# Decoupling the two spins with squares of Cholesky vectors: one C–N σ bond and one N–N σ bond of methylhydrazine

Methylhydrazine (CH₆N₂, SMILES CNN, with its heavy atoms numbered from the left). Bond lengths in Å: C–N2 1.45; N2–N3 1.42. We keep 4 electrons in 4 localized RHF/cc-pVDZ orbitals, and freeze the other 22. Filled in the mean field: 1 = σ(N2–N3), 2 = σ(C–N2). Empty: 3 = σ*(C–N2), 4 = σ*(N2–N3). The exchange integrals (pq|pq) listed below are rounded up, to keep the repulsion positive.

H = Σ h_pq E_pq + ½ Σ (pq|rs) (E_pq E_rs − δ_qr E_ps), where E_pq = a†_p↑ a_q↑ + a†_p↓ a_q↓. It is defined by these rounded integrals, in units of 5 millihartree, with h_pq = h_qp and (pq|rs) = (qp|rs) = (rs|pq). Any others are zero.
h11 = −499, h22 = −496, h33 = −281, h44 = −308, h12 = −36, h13 = 6, h14 = −45, h23 = 54, h24 = −12, h34 = 9
(11|11) = 153, (11|22) = 91, (11|33) = 86, (11|44) = 141, (22|22) = 153, (22|33) = 134, (22|44) = 94, (33|33) = 131, (33|44) = 90, (44|44) = 142
(12|12) = 4, (13|13) = 4, (14|14) = 38, (23|23) = 34, (24|24) = 5, (34|34) = 5
(11|12) = 6, (11|13) = 1, (11|23) = −22, (11|24) = 7, (11|34) = −1, (22|12) = 3, (22|13) = −6, (22|14) = 24, (22|23) = −12, (33|12) = 1, (33|13) = −4, (33|14) = 23, (33|23) = −5, (33|24) = −1, (33|34) = 1, (44|12) = 4, (44|13) = 2, (44|14) = 1, (44|23) = −25, (44|24) = 5, (44|34) = 1
(12|13) = −3, (12|14) = 3, (12|23) = −3, (12|24) = 4, (12|34) = −3, (13|14) = −1, (13|23) = −2, (13|24) = −3, (13|34) = 3, (14|23) = −11, (14|24) = −1, (14|34) = 2, (23|24) = −1, (23|34) = −2, (24|34) = −4

Proved bounds are rounded outwards, and the gaps between them come from the printed numbers. Means, estimates and other approximate numbers below are rounded one at a time, so a list of them can miss its exact total in the last digit, and one that shows as zero may just be small. The bounds and gains that are used to compare choices come from unrounded coefficients, so a proof with rounded ones can differ from them. Choices that are combined are tuned again together, so their gains do not simply add.

The aim is to bound the lowest energy E of 4 electrons from below. Every level has a state with two electrons of each spin. One spin then has 6 states, against 36 for both together. So the plan is to pay for the repulsion between opposite spins with squares, and to solve what is left for each spin exactly.

## A trial state

H is small enough to diagonalize numerically, so we use the ground state and its energy to choose a short trial state, allowing up to seven configurations and 26 determinants in all. For an upper bound, mix these configurations, where |↑↓20⟩ means a†_1↑ a†_2↓ a†_3↑ a†_3↓ acting on the vacuum, and so on:
φ1 = |2200⟩
φ2 = |0202⟩
φ3 = |2020⟩
φ4 = |↑↑↓↓⟩ − 2|↑↓↑↓⟩ + |↑↓↓↑⟩ + |↓↑↑↓⟩ − 2|↓↑↓↑⟩ + |↓↓↑↑⟩
φ5 = |↑↓20⟩ − |↓↑20⟩
φ6 = |0022⟩
φ7 = |↑2↓0⟩ − |↓2↑0⟩
The determinant |2200⟩ has the energy −2·499 − 2·496 + 153 + 153 + 4·91 − 2·4 = −1328. By the Slater–Condon rules, the lower triangle of ⟨φi|H + 1328|φj⟩ is
φ1: 0
φ2: 38, 381
φ3: 34, 0, 388
φ4: −66, −48, −48, 4938
φ5: 4, 0, −52, −60, 798
φ6: 0, 34, 38, −66, −2, 773
φ7: −4, 4, 6, −30, −42, 0, 422
Take ψ = 100 φ1 − 10 φ2 − 9 φ3 + φ4 − φ5 + φ6 + φ7. Then ⟨ψ|H + 1328|ψ⟩ = −76189 and ⟨ψ|ψ⟩ = 10198, so E ≤ −1328 − 76189/10198 ≤ −1335.47.

## The repulsion between the spins

For one spin, let δn1 be the occupation of orbital 1 less its value in φ1, let T12 = a†_1 a_2 + a†_2 a_1, and so on, and let X_pq be δn_p for p = q and T_pq for p < q. Then
H = −488 + H↑ + H↓ + C, with C = Σ (pq|rs) X_pq↑ X_rs↓.
Here H↑ has all the terms that act only on up electrons, along with the mean field of the down electrons in φ1, and likewise H↓. Eliminate δn4, since the δn add up to zero, and factorize C by Cholesky's method, each time taking the largest remaining diagonal element among the T that excite φ1. With the vectors rounded, and their weights lowered to keep the rest positive,
C = 37.6 L1↑ L1↓ + 30.4 L2↑ L2↓ + 4.8 L3↑ L3↓ + 1.7 L4↑ L4↓ + C′
L1 = T14 − 0.03 δn1 + 0.61 δn2 + 0.58 δn3 + 0.08 T12 − 0.03 T13 − 0.29 T23 − 0.03 T24 + 0.05 T34
L2 = T23 + 0.09 δn1 + 0.64 δn2 + 0.85 δn3 − 0.07 T12 − 0.08 T13 − 0.04 T24 − 0.05 T34
L3 = T24 + 0.42 δn1 − 0.72 δn2 − 0.88 δn3 + 0.81 T12 − 0.64 T13 + 0.03 T14 − 0.02 T23 − 0.81 T34
L4 = T13 + 0.26 δn1 − 4.41 δn2 − 3.31 δn3 − 0.33 T12 + 0.12 T14 + 0.02 T23 − 0.03 T24 + 0.25 T34
Exact elimination shows that the matrix of C′ is positive too, so C′ is a sum of more such terms.

## The plain squares

The square (L↑ + L↓)² shows that L↑ L↓ ≥ −½ L↑² − ½ L↓². Using this for every term cancels the repulsion within each spin too, and leaves each spin the one-electron operator
F = −460.5 − 110.5 δn1 − 106 δn2 + 72 δn3 + 67 δn4 − 21 T12 − 2 T13 − T14 − 2 T23 − T24 + 7 T34
Its lowest eigenvalue, rounded down and checked in exact arithmetic, gives Onsager's bound, E ≥ −488 − 2·460.55 = −1409.1, which is about 73.63 below the upper bound. In φ1, each T_ia from a filled to an empty orbital has ⟨T_ia²⟩ = 1, so these squares have the mean Σ (ia|ia) = 4 + 38 + 34 + 5 = 81.

## Squares that nearly vanish

Let A be the anti-Hermitian partner of L, with a†_i a_a − a†_a a_i in place of each such T_ia, and no other terms. Then L + A annihilates φ1. For any w > 0 and any y,
w |L↑ + y A↑ + L↓/4w|² = ½ L↑ L↓ + w |L↑ + y A↑|² + L↓²/16w,
where |B|² = B†B, and the same square with the spins exchanged pays for the other half. The plain square has w = ¼ and y = 0. With y near 1, a larger w lowers φ1 less, but lowers the state that L excites more. Suppose that L has the weight K, and that the state excited by its first T lies Δ above φ1 in F. If nothing else mattered, the best values would be w = √(Δ² + K²)/4K and y = Δ/√(Δ² + K²), and would raise the bound by K + Δ − √(Δ² + K²).

That estimate takes each vector alone, and ignores all other states and terms. The last column is what each really adds to those above it, with every w and y tuned (computed, not proved).

| vector | K | Δ | estimated w | estimated gain | computed gain |
| --- | --- | --- | --- | --- | --- |
| L1 | 37.6 | 177.5 | 1.2 | 33.66 | 35.52 |
| L2 | 30.4 | 178 | 1.5 | 27.82 | 25.61 |
| L3 | 4.8 | 173 | 9.0 | 4.73 | 6.87 |
| L4 | 1.7 | 182.5 | 26.8 | 1.69 | 1.04 |

Treat L1, L2, L3 and L4, and keep the plain squares for the rest. Each spin is then left with the matrix F − Σ K (w |L + y A|² + L²/16w − ½ L²). Rounding can spoil the best w and y, so for a proof we tune them three times, with different safety margins, and keep the best rounded set.
Tuning gives (w, y) = (0.92, 0.92) for L1, (w, y) = (1.11, 0.96) for L2, (w, y) = (1.86, 1.1) for L3 and (w, y) = (0.88, 0.84) for L4. With one spin's occupations written in a row, the diagonal elements of its matrix are then about
1100: −425.8, 1010: −403.2, 0110: −345.0, 1001: −366.0, 0101: −390.2, 0011: −402.8
Its lowest eigenvector has a weight of about 0.98 on the mean field, and its lowest eigenvalue is at least −426.04. So E ≥ −488 − 2·426.04 = −1340.08.

The lower bound is at most 4.61 below the upper bound. Evaluating each nonnegative part in ψ shows where that slack lies.

| part | slack |
| --- | --- |
| the squares for L1 | 0.53 |
| the squares for L2 | 0.40 |
| the squares for L3 | 0.79 |
| the squares for L4 | 0.34 |
| the plain squares for the rest of C | 1.35 |
| each spin's matrix, above its lowest eigenvalue | 1.20 |

We also tried measuring each X in the squares from a new centre, found by a numerical search. A proof with the new centres raises the bound by only about 0.54, so keep the simpler one.

## Result

So −1340.08 ≤ E ≤ −1335.47 is proved for this Hamiltonian. The window is 4.61 wide (about 23 millihartree), against the 7.47 by which the upper bound lies below the mean-field determinant. Diagonalizing in floating point gives E ≈ −1335.63, which isn't part of the proof.

# The same method for one C–N σ bond and one N–N σ bond of methylhydrazine with its C–N2 bond stretched to 1.85 Å

Methylhydrazine (CH₆N₂, SMILES CNN, with its heavy atoms numbered from the left), with its C–N2 bond stretched from 1.45 to 1.85 Å. Bond lengths in Å: N2–N3 1.42. We keep 4 electrons in 4 localized RHF/cc-pVDZ orbitals, and freeze the other 22. Filled in the mean field: 1 = σ(N2–N3), 2 = σ(C–N2). Empty: 3 = σ*(C–N2), 4 = σ*(N2–N3). The exchange integrals (pq|pq) listed below are rounded up, to keep the repulsion positive.

H = Σ h_pq E_pq + ½ Σ (pq|rs) (E_pq E_rs − δ_qr E_ps), where E_pq = a†_p↑ a_q↑ + a†_p↓ a_q↓. It is defined by these rounded integrals, in units of 5 millihartree, with h_pq = h_qp and (pq|rs) = (qp|rs) = (rs|pq). Any others are zero.
h11 = −485, h22 = −395, h33 = −287, h44 = −291, h12 = −29, h13 = 3, h14 = −37, h23 = 60, h24 = −10, h34 = 7
(11|11) = 153, (11|22) = 83, (11|33) = 81, (11|44) = 140, (22|22) = 120, (22|33) = 112, (22|44) = 85, (33|33) = 114, (33|44) = 83, (44|44) = 141
(12|12) = 4, (13|13) = 4, (14|14) = 38, (23|23) = 34, (24|24) = 4, (34|34) = 5
(11|12) = 5, (11|13) = 3, (11|14) = 1, (11|23) = −26, (11|24) = 6, (11|34) = −1, (22|12) = 4, (22|13) = −5, (22|14) = 20, (22|23) = −10, (22|24) = 1, (33|12) = 2, (33|13) = −4, (33|14) = 19, (33|23) = −4, (33|34) = 1, (44|12) = 3, (44|13) = 4, (44|14) = 1, (44|23) = −28, (44|24) = 4, (44|34) = 1
(12|13) = −3, (12|14) = 3, (12|23) = −4, (12|24) = 3, (12|34) = −3, (13|14) = −2, (13|23) = −2, (13|24) = −2, (13|34) = 3, (14|23) = −11, (14|24) = −1, (14|34) = 3, (23|24) = −1, (23|34) = −2, (24|34) = −4

The aim is to bound the lowest energy E of 4 electrons from below. Every level has a state with two electrons of each spin. One spin then has 6 states, against 36 for both together.

## A trial state

H is small enough to diagonalize numerically, so we use the ground state and its energy to choose a short trial state, allowing up to seven configurations and 26 determinants in all. For an upper bound, mix these configurations, where |↑↓20⟩ means a†_1↑ a†_2↓ a†_3↑ a†_3↓ acting on the vacuum, and so on:
φ1 = |2200⟩
φ2 = |2020⟩
φ3 = |0202⟩
φ4 = |↑↑↓↓⟩ − 2|↑↓↑↓⟩ + |↑↓↓↑⟩ + |↓↑↑↓⟩ − 2|↓↑↓↑⟩ + |↓↓↑↑⟩
φ5 = |0022⟩
φ6 = |↑↓20⟩ − |↓↑20⟩
φ7 = |0220⟩
The determinant |2200⟩ has the energy −2·485 − 2·395 + 153 + 120 + 4·83 − 2·4 = −1163. By the Slater–Condon rules, the lower triangle of ⟨φi|H + 1163|φj⟩ is
φ1: 0
φ2: 34, 202
φ3: 38, 0, 384
φ4: −66, −48, −48, 3858
φ5: 0, 38, 34, −66, 584
φ6: 4, −36, 0, −48, −2, 516
φ7: 4, 4, 5, 18, 4, −38, 413
Take ψ = 200 φ1 − 33 φ2 − 19 φ3 + 3 φ4 + 3 φ5 − 4 φ6 − 2 φ7. Then ⟨ψ|H + 1163|ψ⟩ = −423792 and ⟨ψ|ψ⟩ = 41603, so E ≤ −1163 − 423792/41603 ≤ −1173.18.

## The repulsion between the spins

For one spin, let δn1 be the occupation of orbital 1 less its value in φ1, let T12 = a†_1 a_2 + a†_2 a_1, and so on, and let X_pq be δn_p for p = q and T_pq for p < q. Then
H = −439 + H↑ + H↓ + C, with C = Σ (pq|rs) X_pq↑ X_rs↓.
Eliminate δn4, since the δn add up to zero, and factorize C by Cholesky's method, each time taking the largest remaining diagonal element among the T that excite φ1. With the vectors rounded, and their weights lowered to keep the rest positive,
C = 37.6 L1↑ L1↓ + 30.4 L2↑ L2↓ + 3.8 L3↑ L3↓ + 2.5 L4↑ L4↓ + C′
L1 = T14 + 0.5 δn2 + 0.47 δn3 + 0.08 T12 − 0.05 T13 − 0.29 T23 − 0.03 T24 + 0.08 T34
L2 = T23 + 0.06 δn1 + 0.76 δn2 + 0.94 δn3 − 0.1 T12 − 0.08 T13 − 0.04 T24 − 0.04 T34
L3 = T24 + 0.53 δn1 − 0.39 δn2 − 0.59 δn3 + 0.76 T12 − 0.55 T13 + 0.03 T14 − 0.03 T23 − 1.01 T34
L4 = T13 + 0.1 δn1 − 2.74 δn2 − 2.37 δn3 − 0.59 T12 − 0.02 T14 − 0.07 T23 − 0.02 T24 + 0.37 T34
Exact elimination shows that the matrix of C′ is positive too, so C′ is a sum of more such terms.

## The plain squares

The square (L↑ + L↓)² shows that L↑ L↓ ≥ −½ L↑² − ½ L↓². Using this for every term cancels the repulsion within each spin too, and leaves each spin the one-electron operator
F = −402 − 112.5 δn1 − 70 δn2 + 20.5 δn3 + 65 δn4 − 14 T12 + T14 − 1.5 T23 + T24 + 5.5 T34
Its lowest eigenvalue, rounded down and checked in exact arithmetic, gives Onsager's bound, E ≥ −439 − 2·402.04 = −1243.08, which is about 69.90 below the upper bound. In φ1, each T_ia from a filled to an empty orbital has ⟨T_ia²⟩ = 1, so these squares have the mean Σ (ia|ia) = 4 + 38 + 34 + 4 = 80.

## Squares that nearly vanish

The last column is what each really adds to those above it, with every w and y tuned (computed, not proved).

| vector | K | Δ | estimated w | estimated gain | computed gain |
| --- | --- | --- | --- | --- | --- |
| L1 | 37.6 | 177.5 | 1.2 | 33.66 | 34.56 |
| L2 | 30.4 | 90.5 | 0.8 | 25.43 | 22.90 |
| L3 | 3.8 | 135 | 8.9 | 3.75 | 3.50 |
| L4 | 2.5 | 133 | 13.3 | 2.48 | 2.74 |

Treat L1, L2, L3 and L4, and keep the plain squares for the rest.
Tuning gives (w, y) = (0.84, 0.9) for L1, (w, y) = (0.55, 0.91) for L2, (w, y) = (1.18, 1.05) for L3 and (w, y) = (0.97, 1.07) for L4. With one spin's occupations written in a row, the diagonal elements of its matrix are then about
1100: −370.0, 1010: −359.2, 0110: −306.6, 1001: −305.2, 0101: −315.8, 0011: −323.6
Its lowest eigenvector has a weight of about 0.99 on the mean field, and its lowest eigenvalue is at least −370.25. So E ≥ −439 − 2·370.25 = −1179.5.

The lower bound is at most 6.32 below the upper bound.

| part | slack |
| --- | --- |
| the squares for L1 | 1.30 |
| the squares for L2 | 0.90 |
| the squares for L3 | 0.75 |
| the squares for L4 | 0.44 |
| the plain squares for the rest of C | 1.53 |
| each spin's matrix, above its lowest eigenvalue | 1.40 |

We also tried measuring each X in the squares from a new centre, found by a numerical search. A proof with the new centres doesn't raise the bound, so keep the simpler one.

## Result

So −1179.50 ≤ E ≤ −1173.18 is proved for this Hamiltonian. The window is 6.32 wide (about 32 millihartree), against the 10.18 by which the upper bound lies below the mean-field determinant. Diagonalizing in floating point gives E ≈ −1173.34, which isn't part of the proof.

# The same method for one C–N σ bond and one N–N σ bond of methylhydrazine with its C–N2 bond stretched to 3.00 Å

Methylhydrazine (CH₆N₂, SMILES CNN, with its heavy atoms numbered from the left), with its C–N2 bond stretched from 1.45 to 3.00 Å. Bond lengths in Å: N2–N3 1.42. We keep 4 electrons in 4 localized RHF/cc-pVDZ orbitals, and freeze the other 22. Filled in the mean field: 1 = σ(N2–N3), 2 = σ(C–N2). Empty: 3 = σ*(C–N2), 4 = σ*(N2–N3). The exchange integrals (pq|pq) listed below are rounded up, to keep the repulsion positive.

H = Σ h_pq E_pq + ½ Σ (pq|rs) (E_pq E_rs − δ_qr E_ps), where E_pq = a†_p↑ a_q↑ + a†_p↓ a_q↓. It is defined by these rounded integrals, in units of 10 millihartree, with h_pq = h_qp and (pq|rs) = (qp|rs) = (rs|pq). Any others are zero.
h11 = −230, h22 = −137, h33 = −130, h44 = −134, h12 = −5, h13 = −1, h14 = −13, h23 = 34, h24 = −3, h34 = 1
(11|11) = 76, (11|22) = 34, (11|33) = 37, (11|44) = 70, (22|22) = 40, (22|33) = 41, (22|44) = 35, (33|33) = 44, (33|44) = 38, (44|44) = 70
(12|12) = 2, (13|13) = 2, (14|14) = 19, (23|23) = 19, (24|24) = 2, (34|34) = 3
(11|12) = 1, (11|13) = 2, (11|23) = −16, (11|24) = 2, (22|12) = 1, (22|13) = −1, (22|14) = 7, (22|23) = −3, (33|12) = 1, (33|13) = −1, (33|14) = 7, (33|23) = −3, (33|34) = 1, (44|12) = 1, (44|13) = 2, (44|14) = 1, (44|23) = −17, (44|24) = 2, (44|34) = 1
(12|13) = −1, (12|14) = 2, (12|23) = −1, (12|24) = 1, (12|34) = −1, (13|14) = −1, (13|23) = −1, (13|24) = −1, (13|34) = 1, (14|23) = −6, (14|24) = −1, (14|34) = 2, (23|24) = −1, (23|34) = −1, (24|34) = −1

The aim is to bound the lowest energy E of 4 electrons from below. Every level has a state with two electrons of each spin. One spin then has 6 states, against 36 for both together.

## A trial state

H is small enough to diagonalize numerically, so we use the ground state and its energy to choose a short trial state, allowing up to seven configurations and 26 determinants in all. For an upper bound, mix these configurations, where |20↑↓⟩ means a†_1↑ a†_1↓ a†_3↑ a†_4↓ acting on the vacuum, and so on:
φ1 = |2200⟩
φ2 = |2020⟩
φ3 = |0202⟩
φ4 = |0022⟩
φ5 = |↑↑↓↓⟩ − 2|↑↓↑↓⟩ + |↑↓↓↑⟩ + |↓↑↑↓⟩ − 2|↓↑↓↑⟩ + |↓↓↑↑⟩
φ6 = |20↑↓⟩ − |20↓↑⟩
φ7 = |↑↓20⟩ − |↓↑20⟩
The determinant |2200⟩ has the energy −2·230 − 2·137 + 76 + 40 + 4·34 − 2·2 = −486. By the Slater–Condon rules, the lower triangle of ⟨φi|H + 486|φj⟩ is
φ1: 0
φ2: 19, 30
φ3: 19, 0, 190
φ4: 0, 19, 19, 218
φ5: −36, −30, −30, −36, 1530
φ6: −2, 6, 0, 2, 6, 144
φ7: 2, −2, 0, −2, −18, −2, 148
Take ψ = 100 φ1 − 48 φ2 − 10 φ3 + 5 φ4 + φ5 + 3 φ6 − 2 φ7. Then ⟨ψ|H + 486|ψ⟩ = −142392 and ⟨ψ|ψ⟩ = 12467, so E ≤ −486 − 142392/12467 ≤ −497.42.

## The repulsion between the spins

For one spin, let δn1 be the occupation of orbital 1 less its value in φ1, let T12 = a†_1 a_2 + a†_2 a_1, and so on, and let X_pq be δn_p for p = q and T_pq for p < q. Then
H = −184 + H↑ + H↓ + C, with C = Σ (pq|rs) X_pq↑ X_rs↓.
Eliminate δn4, since the δn add up to zero, and factorize C by Cholesky's method, each time taking the largest remaining diagonal element among the T that excite φ1. With the vectors rounded, and their weights lowered to keep the rest positive,
C = 18.8 L1↑ L1↓ + 16.9 L2↑ L2↓ + 1.8 L3↑ L3↓ + 1.1 L4↑ L4↓ + C′
L1 = T14 − 0.05 δn1 + 0.32 δn2 + 0.32 δn3 + 0.11 T12 − 0.05 T13 − 0.32 T23 − 0.05 T24 + 0.11 T34
L2 = T23 + 0.04 δn1 + 0.93 δn2 + 0.93 δn3 − 0.02 T12 − 0.08 T13 − 0.08 T24 − 0.02 T34
L3 = T13 − 0.78 δn2 − 0.78 δn3 − 0.5 T12 − 0.03 T14 + 0.03 T23 − 0.63 T24 + 0.58 T34
L4 = T24 + 0.01 δn1 − 1.17 δn2 − 1.17 δn3 + 0.45 T12 − 0.02 T13 − 0.08 T14 + 0.08 T23 − 0.24 T34
Exact elimination shows that the matrix of C′ is positive too, so C′ is a sum of more such terms.

## The plain squares

The square (L↑ + L↓)² shows that L↑ L↓ ≥ −½ L↑² − ½ L↓². Using this for every term cancels the repulsion within each spin too, and leaves each spin the one-electron operator
F = −172 − 59.5 δn1 − 20.5 δn2 − 8 δn3 + 29 δn4 − T12 − 0.5 T14 − 0.5 T24 + T34
Its lowest eigenvalue, rounded down and checked in exact arithmetic, gives Onsager's bound, E ≥ −184 − 2·172.01 = −528.02, which is about 30.60 below the upper bound. In φ1, each T_ia from a filled to an empty orbital has ⟨T_ia²⟩ = 1, so these squares have the mean Σ (ia|ia) = 2 + 19 + 19 + 2 = 42.

## Squares that nearly vanish

The last column is what each really adds to those above it, with every w and y tuned (computed, not proved).

| vector | K | Δ | estimated w | estimated gain | computed gain |
| --- | --- | --- | --- | --- | --- |
| L1 | 18.8 | 88.5 | 1.2 | 16.83 | 16.74 |
| L2 | 16.9 | 12.5 | 0.3 | 8.38 | 4.69 |
| L3 | 1.8 | 51.5 | 7.2 | 1.77 | 1.17 |
| L4 | 1.1 | 49.5 | 11.3 | 1.09 | 0.87 |

Treat L1, L2, L3 and L4, and keep the plain squares for the rest.
Tuning gives (w, y) = (0.53, 0.86) for L1, (w, y) = (0.27, 0.34) for L2, (w, y) = (0.66, 1.03) for L3 and (w, y) = (0.91, 1.09) for L4. With one spin's occupations written in a row, the diagonal elements of its matrix are then about
1100: −160.2, 1010: −159.5, 0110: −125.9, 1001: −129.2, 0101: −108.0, 0011: −114.7
Its lowest eigenvector has a weight of about 1.00 on the mean field, and its lowest eigenvalue is at least −160.3. So E ≥ −184 − 2·160.3 = −504.6.

The lower bound is at most 7.18 below the upper bound.

| part | slack |
| --- | --- |
| the squares for L1 | 2.38 |
| the squares for L2 | 0.97 |
| the squares for L3 | 0.65 |
| the squares for L4 | 0.26 |
| the plain squares for the rest of C | 1.65 |
| each spin's matrix, above its lowest eigenvalue | 1.27 |

We also tried measuring each X in the squares from a new centre, found by a numerical search. A proof with the new centres raises the bound by only about 0.16, so keep the simpler one.

## Result

So −504.60 ≤ E ≤ −497.42 is proved for this Hamiltonian. The window is 7.18 wide (about 72 millihartree), against the 11.42 by which the upper bound lies below the mean-field determinant. Diagonalizing in floating point gives E ≈ −497.52, which isn't part of the proof.